# A lower bound from local energies: one C–H σ bond and two lone pairs of morpholine

Morpholine (C₄H₉NO, SMILES C1COCCN1, with its heavy atoms numbered from the left). Bond lengths in Å: C4–H12 1.10. We keep 6 electrons in 4 atom-centred combinations of RHF/6-31G orbitals, and freeze the other 42. They are 1 = sp(O), 2 = p(O), 3 = sp(C4→H12), 4 = s(H12). Only the Coulomb integrals (pp|qq) and the larger exchange integrals (pq|pq) are kept, and the mean field of the others is included in h. Off-diagonal elements of h that are smaller than 30 millihartree are dropped.

H = Σ h_pq E_pq + ½ Σ (pq|rs) (E_pq E_rs − δ_qr E_ps), where E_pq = a†_p↑ a_q↑ + a†_p↓ a_q↓. It is defined by these rounded integrals, in units of 10 millihartree, with h_pq = h_qp and (pq|rs) = (qp|rs) = (rs|pq). Any others are zero.
h11 = −349, h22 = −317, h33 = −223, h44 = −180, h13 = 5, h14 = −3, h23 = −9, h34 = −40
(11|11) = 90, (11|22) = 72, (11|33) = 30, (11|44) = 22, (22|22) = 77, (22|33) = 32, (22|44) = 24, (33|33) = 80, (33|44) = 49, (44|44) = 81
(12|12) = 10

Proved bounds are rounded outwards, and the gaps between them come from the printed numbers. Means, estimates and other approximate numbers below are rounded one at a time, so a list of them can miss its exact total in the last digit, and one that shows as zero may just be small. The bounds and gains that are used to compare choices come from unrounded coefficients, so a proof with rounded ones can differ from them. Choices that are combined are tuned again together, so their gains do not simply add.

The aim is to bound the lowest energy E with three up and three down electrons from below, using only a guess at the sizes of the ground state's amplitudes.

## A trial state

For an upper bound use a Gutzwiller state ψ. Start from the determinant with these molecular orbitals, given as unnormalized combinations of orbitals 1 to 4:
two electrons in each of (25, 0, −1, 1), (0, 50, 2, −3) and (0, 0, 49, 50)
Expand it in occupations of the original orbitals, and multiply each term by g_p for every doubly occupied p, with g = (0.9, 0.9, 0.95, 0.7).
Let z1 be the number of electrons in orbital 1 minus one, m1 its up electrons minus its down electrons, and so on. Summing exactly over the determinants of ψ gives, after rounding,
⟨z⟩ ≈ (0.99, 0.99, 0.11, −0.10)
⟨z²⟩ ≈ (0.99, 0.99, 0.41, 0.41)
The off-diagonal elements of h contribute −80.24 to its energy and the rest of H −1022.49, both rounded up, so E ≤ −1102.73.

## One square for each pair of determinants

Choose any positive number u_I for each determinant I. If H connects I and J by the element t, take the vector v = u_J |I⟩ ± u_I |J⟩, with the sign of t. The nonnegative operator |t| v v†/(u_I u_J) has that same element, and has |t| u_J/u_I and |t| u_I/u_J on its diagonal. Subtracting one of these for every such pair leaves a diagonal operator, with the values
e_I = H_II − Σ_J |H_IJ| u_J/u_I, summed over J ≠ I.
So E is at least the lowest of these local energies, which is Barta's inequality. The off-diagonal elements of H are the h_pq, for an electron that moves between p and q, and the exchange integrals (pq|pq), for two opposite spins that change places or a pair that moves. Measure the local energies from −1035, the lowest H_II, and write a determinant by what each orbital holds.

Taking every u = 1 gives Gershgorin's bound.

The lowest local energies are those of these determinants, and of any with the same sum:
|22↑↓⟩: 0 − 2·40 − 9 − 5 − 3 = −97
|2220⟩: 20 − 2·40 − 2·3 = −66
|2202⟩: 43 − 2·40 − 2·9 − 2·5 = −65
So E ≥ −1035 − 97 = −1132. The mean local energy, weighted by u², is about 33.13.
That mean is the energy of u itself when the signs are ignored, so no choice of u can give a bound above it.

## Improving the guess

Raising u for a determinant raises its own local energy and lowers its neighbours'. So u should grow where the local energy is lowest. Take u to be a product of factors g^f, like a Jastrow factor, where each f is a simple function of the occupations. These are the families to try:
- each orbital's charge: z1, z2, z3, z4
- Gutzwiller factors: z1², z2², z3², z4²
- spins across the strong hops: m3 m4
- charges across the strong hops: z3 z4
- both ends of a strong hop charged: z3² z4²
- other pairs of charges: z1 z2, z1 z3, z2 z3, z2 z4
- other coupled spins: m1 m2, m1 m3, m1 m4, m2 m3
A family is promising if it accounts for much of the variation in the local energy. So each round shows the share of its variance, weighted by u², that a least-squares fit gains from the family. But the bound depends only on the lowest local energies, so a family helps only if it tells those determinants from their neighbours. The last column is the lowest local energy with that family added, when all the g are tuned to make it highest (computed, not proved). We take the best by that column, for up to four rounds. After each choice we tune the g with a preference for values near 1, round them, and then adjust them in steps of 0.01 to raise the bound. That preference, as well as the rounding, can leave the bound below the value in the table.

## Round 1

| family | share of the variance | lowest local energy |
| --- | --- | --- |
| each orbital's charge | 95% | −81.5 |
| Gutzwiller factors | 54% | −72.1 |
| spins across the strong hops | 25% | −81.4 |
| charges across the strong hops | 74% | −84.7 |
| both ends of a strong hop charged | 30% | −84.7 |
| other pairs of charges | 74% | −81.5 |
| other coupled spins | 33% | −89.7 |

Take Gutzwiller factors. Tuning, rounding and adjusting the g gives
u = 6.29^(z1²) · 5.01^(z2²) · 0.76^(z3²) · 1.15^(z4²)

The lowest local energies are those of these determinants, and of any with the same sum, where the ratios are shown rounded:
|22↑↓⟩: 0 − 80·0.8740 − 9·0.1517 − 5·0.1208 − 3·0.1828 ≈ −72.44
|2220⟩: 20 − 80·1.14416 − 6·0.13825 ≈ −72.36
|2↑2↓⟩: 48 − 40·1.513 − 9·6.592 − 3·0.183 ≈ −72.40
So E ≥ −1035 − 72.44 = −1107.44. The mean local energy, weighted by u², is about 12.00.

## Round 2

| family | share of the variance | lowest local energy |
| --- | --- | --- |
| each orbital's charge | 69% | −67.8 |
| spins across the strong hops | 0% | −72.1 |
| charges across the strong hops | 67% | −71.8 |
| both ends of a strong hop charged | 0% | −72.1 |
| other pairs of charges | 69% | −67.8 |
| other coupled spins | 0% | −72.0 |

Take other pairs of charges. Tuning, rounding and adjusting the g gives
u = 2.11^(z1²) · 2.09^(z2²) · 0.97^(z3²) · 0.85^(z4²) · 4.62^(z1 z2) · 1.1^(z1 z3) · 0.74^(z2 z3) · 0.73^(z2 z4)

The lowest local energies are those of these determinants, and of any with the same sum, where the ratios are shown rounded:
|22↑↓⟩: 0 − 40·0.9194 − 40·0.7394 − 9·0.1105 − 5·0.0736 − 3·0.0637 ≈ −67.91
|2202⟩: 43 − 80·1.3524 − 18·0.1191 − 10·0.0861 ≈ −68.20
|2↑↓2⟩: 68 − 9·8.400 − 40·1.255 − 9·0.894 − 5·0.460 ≈ −68.15
So E ≥ −1035 − 68.2 = −1103.2. The mean local energy, weighted by u², is about −67.18.

## Round 3

| family | share of the variance | lowest local energy |
| --- | --- | --- |
| each orbital's charge | 19% | −67.8 |
| spins across the strong hops | 19% | −67.8 |
| charges across the strong hops | 19% | −67.8 |
| both ends of a strong hop charged | 19% | −67.8 |
| other coupled spins | 19% | −67.8 |

None of these beats the previous table's best by more than 2 millihartree, so stop.

## Where the slack is

The bound is about 0.47 below the upper bound. In ψ the squares account for 0.08 of that, and local energies above the lowest for 0.38. Rounding accounts for the remaining 0.01. A perfect u would make all the local energies equal, and give about −1102.78 (computed, not proved), which is the lowest energy if every off-diagonal element of H is made negative. That is E itself, to these digits, so the fermions' signs cost nothing here.

## Result

So −1103.20 ≤ E ≤ −1102.73 is proved for this Hamiltonian. The window is 0.47 wide (about 4.7 millihartree). Diagonalizing in floating point gives E ≈ −1102.78, which isn't part of the proof.

# The same method for one C–H σ bond and two lone pairs of morpholine with its C4–H12 bond stretched to 1.45 Å

Morpholine (C₄H₉NO, SMILES C1COCCN1, with its heavy atoms numbered from the left), with its C4–H12 bond stretched from 1.10 to 1.45 Å. We keep 6 electrons in 4 atom-centred combinations of RHF/6-31G orbitals, and freeze the other 42. They are 1 = sp(O), 2 = p(O), 3 = sp(C4→H12), 4 = s(H12). Only the Coulomb integrals (pp|qq) and the larger exchange integrals (pq|pq) are kept, and the mean field of the others is included in h. Off-diagonal elements of h that are smaller than 30 millihartree are dropped.

H = Σ h_pq E_pq + ½ Σ (pq|rs) (E_pq E_rs − δ_qr E_ps), where E_pq = a†_p↑ a_q↑ + a†_p↓ a_q↓. It is defined by these rounded integrals, in units of 10 millihartree, with h_pq = h_qp and (pq|rs) = (qp|rs) = (rs|pq). Any others are zero.
h11 = −347, h22 = −314, h33 = −212, h44 = −171, h13 = 5, h23 = −9, h34 = −23
(11|11) = 90, (11|22) = 72, (11|33) = 29, (11|44) = 20, (22|22) = 77, (22|33) = 32, (22|44) = 22, (33|33) = 73, (33|44) = 40, (44|44) = 72
(12|12) = 10

The aim is to bound the lowest energy E with three up and three down electrons from below, using only a guess at the sizes of the ground state's amplitudes.

## A trial state

For an upper bound use a Gutzwiller state ψ. Start from the determinant with these molecular orbitals, given as unnormalized combinations of orbitals 1 to 4:
two electrons in each of (25, 0, −1, 1), (0, 50, 3, −4) and (0, 1, 38, 50)
Expand it in occupations of the original orbitals, and multiply each term by g_p for every doubly occupied p, with g = (0.95, 0.7, 0.95, 0.55).
Summing exactly over the determinants of ψ gives, after rounding,
⟨z⟩ ≈ (0.99, 0.97, 0.02, 0.01)
⟨z²⟩ ≈ (0.99, 0.97, 0.35, 0.34)
The off-diagonal elements of h contribute −46.628 to its energy and the rest of H −1011.618, both rounded up, so E ≤ −1058.24.

## One square for each pair of determinants

The off-diagonal elements of H are the h_pq, for an electron that moves between p and q, and the exchange integrals (pq|pq), for two opposite spins that change places or a pair that moves. Measure the local energies from −1024, the lowest H_II, and write a determinant by what each orbital holds.

Taking every u = 1 gives Gershgorin's bound.

The lowest local energies are those of these determinants, and of any with the same sum:
|22↑↓⟩: 0 − 2·23 − 9 − 5 = −60
|2220⟩: 30 − 2·23 = −16
|2202⟩: 35 − 2·23 − 2·9 − 2·5 = −39
So E ≥ −1024 − 60 = −1084. The mean local energy, weighted by u², is about 40.88.

## Improving the guess

Take u to be a product of factors g^f, like a Jastrow factor, where each f is a simple function of the occupations. These are the families to try:
- each orbital's charge: z1, z2, z3, z4
- Gutzwiller factors: z1², z2², z3², z4²
- spins across the strong hops: m2 m3, m3 m4
- charges across the strong hops: z2 z3, z3 z4
- both ends of a strong hop charged: z2² z3², z3² z4²
- other pairs of charges: z1 z2, z1 z3, z1 z4, z2 z4
- other coupled spins: m1 m2, m1 m3
The last column is the lowest local energy with that family added, when all the g are tuned to make it highest (computed, not proved).

## Round 1

| family | share of the variance | lowest local energy |
| --- | --- | --- |
| each orbital's charge | 93% | −47.5 |
| Gutzwiller factors | 55% | −35.0 |
| spins across the strong hops | 30% | −44.9 |
| charges across the strong hops | 72% | −47.4 |
| both ends of a strong hop charged | 34% | −50.2 |
| other pairs of charges | 79% | −47.7 |
| other coupled spins | 32% | −60.0 |

Take Gutzwiller factors. Tuning, rounding and adjusting the g gives
u = 8.27^(z1²) · 4.5^(z2²) · 0.81^(z3²) · 0.89^(z4²)

The lowest local energies are those of these determinants, and of any with the same sum, where the ratios are shown rounded:
|22↑↓⟩: 0 − 46·0.7209 − 9·0.1800 − 5·0.0979 ≈ −35.27
|2202⟩: 35 − 46·1.3872 − 18·0.2743 − 10·0.1493 ≈ −35.24
|2↑2↓⟩: 40 − 9·5.5556 − 23·1.0988 ≈ −35.27
So E ≥ −1024 − 35.28 = −1059.28. The mean local energy, weighted by u², is about 17.23.

## Round 2

| family | share of the variance | lowest local energy |
| --- | --- | --- |
| each orbital's charge | 67% | −34.3 |
| spins across the strong hops | 0% | −35.0 |
| charges across the strong hops | 65% | −34.5 |
| both ends of a strong hop charged | 0% | −35.0 |
| other pairs of charges | 67% | −34.3 |
| other coupled spins | 0% | −35.0 |

Take each orbital's charge. Tuning, rounding and adjusting the g gives
u = 2.5^(z1²) · 1.59^(z2²) · 0.96^(z3²) · 0.74^(z4²) · 2.5^(z1) · 1.79^(z2) · 0.47^(z3) · 0.47^(z4)

The lowest local energies are those of these determinants, and of any with the same sum, where the ratios are shown rounded:
|22↑↓⟩: 0 − 46·0.7104 − 9·0.1585 − 5·0.0722 ≈ −34.47
|2220⟩: 30 − 46·1.4077 ≈ −34.75
|2↑2↓⟩: 40 − 9·6.31 − 23·0.77 ≈ −34.50
So E ≥ −1024 − 34.76 = −1058.76. The mean local energy, weighted by u², is about −34.13.

## Round 3

| family | share of the variance | lowest local energy |
| --- | --- | --- |
| spins across the strong hops | 1% | −34.3 |
| charges across the strong hops | 1% | −34.3 |
| both ends of a strong hop charged | 1% | −34.3 |
| other pairs of charges | 1% | −34.3 |
| other coupled spins | 1% | −34.3 |

None of these beats the previous table's best by more than 2 millihartree, so stop.

## Where the slack is

The bound is about 0.52 below the upper bound. In ψ the squares account for 0.03 of that, and local energies above the lowest for 0.48. Rounding accounts for the remaining 0.01. A perfect u would make all the local energies equal, and give about −1058.28 (computed, not proved), which is the lowest energy if every off-diagonal element of H is made negative. That is E itself, to these digits, so the fermions' signs cost nothing here.

## Result

So −1058.76 ≤ E ≤ −1058.24 is proved for this Hamiltonian. The window is 0.52 wide (about 5.2 millihartree). Diagonalizing in floating point gives E ≈ −1058.28, which isn't part of the proof.

# The same method for one C–H σ bond and two lone pairs of morpholine with its C4–H12 bond stretched to 2.00 Å

Morpholine (C₄H₉NO, SMILES C1COCCN1, with its heavy atoms numbered from the left), with its C4–H12 bond stretched from 1.10 to 2.00 Å. We keep 6 electrons in 4 atom-centred combinations of RHF/6-31G orbitals, and freeze the other 42. They are 1 = sp(O), 2 = p(O), 3 = sp(C4→H12), 4 = s(H12). Only the Coulomb integrals (pp|qq) and the larger exchange integrals (pq|pq) are kept, and the mean field of the others is included in h. Off-diagonal elements of h that are smaller than 30 millihartree are dropped.

H = Σ h_pq E_pq + ½ Σ (pq|rs) (E_pq E_rs − δ_qr E_ps), where E_pq = a†_p↑ a_q↑ + a†_p↓ a_q↓. It is defined by these rounded integrals, in units of 10 millihartree, with h_pq = h_qp and (pq|rs) = (qp|rs) = (rs|pq). Any others are zero.
h11 = −345, h22 = −311, h33 = −197, h44 = −152, h13 = 7, h23 = −9, h34 = −12
(11|11) = 90, (11|22) = 72, (11|33) = 29, (11|44) = 17, (22|22) = 78, (22|33) = 32, (22|44) = 19, (33|33) = 65, (33|44) = 31, (44|44) = 63
(12|12) = 10

The aim is to bound the lowest energy E with three up and three down electrons from below, using only a guess at the sizes of the ground state's amplitudes.

## A trial state

For an upper bound use a Gutzwiller state ψ. Start from the determinant with these molecular orbitals, given as unnormalized combinations of orbitals 1 to 4:
two electrons in each of (10, 0, −1, 0), (0, 10, 1, −1) and (0, 0, 1, 2)
Expand it in occupations of the original orbitals, and multiply each term by g_p for every doubly occupied p, with g = (0.8, 0.6, 0.9, 0.3).
Summing exactly over the determinants of ψ gives, after rounding,
⟨z⟩ ≈ (0.99, 0.95, −0.01, 0.08)
⟨z²⟩ ≈ (0.99, 0.95, 0.25, 0.23)
The off-diagonal elements of h contribute −24.91 to its energy and the rest of H −990.54, both rounded up, so E ≤ −1015.45.

## One square for each pair of determinants

The off-diagonal elements of H are the h_pq, for an electron that moves between p and q, and the exchange integrals (pq|pq), for two opposite spins that change places or a pair that moves. Measure the local energies from −1000, the lowest H_II, and write a determinant by what each orbital holds.

Taking every u = 1 gives Gershgorin's bound.

The lowest local energies are those of these determinants, and of any with the same sum:
|22↑↓⟩: 0 − 2·12 − 9 − 7 = −40
|2202⟩: 27 − 2·12 − 2·9 − 2·7 = −29
|2↑↓2⟩: 43 − 2·9 − 12 − 7 = 6
So E ≥ −1000 − 40 = −1040. The mean local energy, weighted by u², is about 43.50.

## Improving the guess

Take u to be a product of factors g^f, like a Jastrow factor, where each f is a simple function of the occupations. These are the families to try:
- each orbital's charge: z1, z2, z3, z4
- Gutzwiller factors: z1², z2², z3², z4²
- spins across the strong hops: m1 m3, m2 m3, m3 m4
- charges across the strong hops: z1 z3, z2 z3, z3 z4
- both ends of a strong hop charged: z1² z3², z2² z3², z3² z4²
- other pairs of charges: z1 z2, z1 z4, z2 z4
- other coupled spins: m1 m2
The last column is the lowest local energy with that family added, when all the g are tuned to make it highest (computed, not proved).

## Round 1

| family | share of the variance | lowest local energy |
| --- | --- | --- |
| each orbital's charge | 91% | −26.2 |
| Gutzwiller factors | 56% | −18.5 |
| spins across the strong hops | 34% | −25.5 |
| charges across the strong hops | 72% | −28.6 |
| both ends of a strong hop charged | 39% | −29.6 |
| other pairs of charges | 71% | −26.8 |
| other coupled spins | 30% | −40.0 |

Take Gutzwiller factors. Tuning, rounding and adjusting the g gives
u = 7.22^(z1²) · 3.6^(z2²) · 0.77^(z3²) · 0.86^(z4²)

The lowest local energies are those of these determinants, and of any with the same sum, where the ratios are shown rounded:
|22↑↓⟩: 0 − 24·0.662 − 9·0.214 − 7·0.107 ≈ −18.56
|2↑2↓⟩: 37 − 9·4.675 − 12·1.117 ≈ −18.48
|↑2↓2⟩: 72 − 14·5.5594 − 12·0.8953 − 9·0.2139 ≈ −18.50
So E ≥ −1000 − 18.57 = −1018.57. The mean local energy, weighted by u², is about 23.22.

## Round 2

| family | share of the variance | lowest local energy |
| --- | --- | --- |
| each orbital's charge | 61% | −15.6 |
| spins across the strong hops | 0% | −18.4 |
| charges across the strong hops | 61% | −15.8 |
| both ends of a strong hop charged | 0% | −18.4 |
| other pairs of charges | 61% | −15.6 |
| other coupled spins | 0% | −18.4 |

Take each orbital's charge. Tuning, rounding and adjusting the g gives
u = 2.18^(z1²) · 1.31^(z2²) · 0.94^(z3²) · 0.57^(z4²) · 2.18^(z1) · 1.67^(z2) · 0.48^(z3) · 0.58^(z4)

The lowest local energies are those of these determinants, and of any with the same sum, where the ratios are shown rounded:
|22↑↓⟩: 0 − 12·0.6474 − 12·0.4434 − 9·0.2062 − 7·0.0949 ≈ −15.61
|2202⟩: 27 − 24·1.5446 − 18·0.2334 − 14·0.1074 ≈ −15.78
|2↑↓2⟩: 43 − 9·4.284 − 12·1.365 − 9·0.354 − 7·0.095 ≈ −15.79
So E ≥ −1000 − 15.79 = −1015.79. The mean local energy, weighted by u², is about −15.42.

## Round 3

| family | share of the variance | lowest local energy |
| --- | --- | --- |
| spins across the strong hops | 2% | −15.5 |
| charges across the strong hops | 2% | −15.5 |
| both ends of a strong hop charged | 2% | −15.5 |
| other pairs of charges | 2% | −15.5 |
| other coupled spins | 2% | −15.6 |

None of these beats the previous table's best by more than 2 millihartree, so stop.

## Where the slack is

The bound is about 0.34 below the upper bound. In ψ the squares account for 0.11 of that, and local energies above the lowest for 0.23. A perfect u would make all the local energies equal, and give about −1015.55 (computed, not proved), which is the lowest energy if every off-diagonal element of H is made negative. That is E itself, to these digits, so the fermions' signs cost nothing here.

## Result

So −1015.79 ≤ E ≤ −1015.45 is proved for this Hamiltonian. The window is 0.34 wide (about 3.4 millihartree). Diagonalizing in floating point gives E ≈ −1015.55, which isn't part of the proof.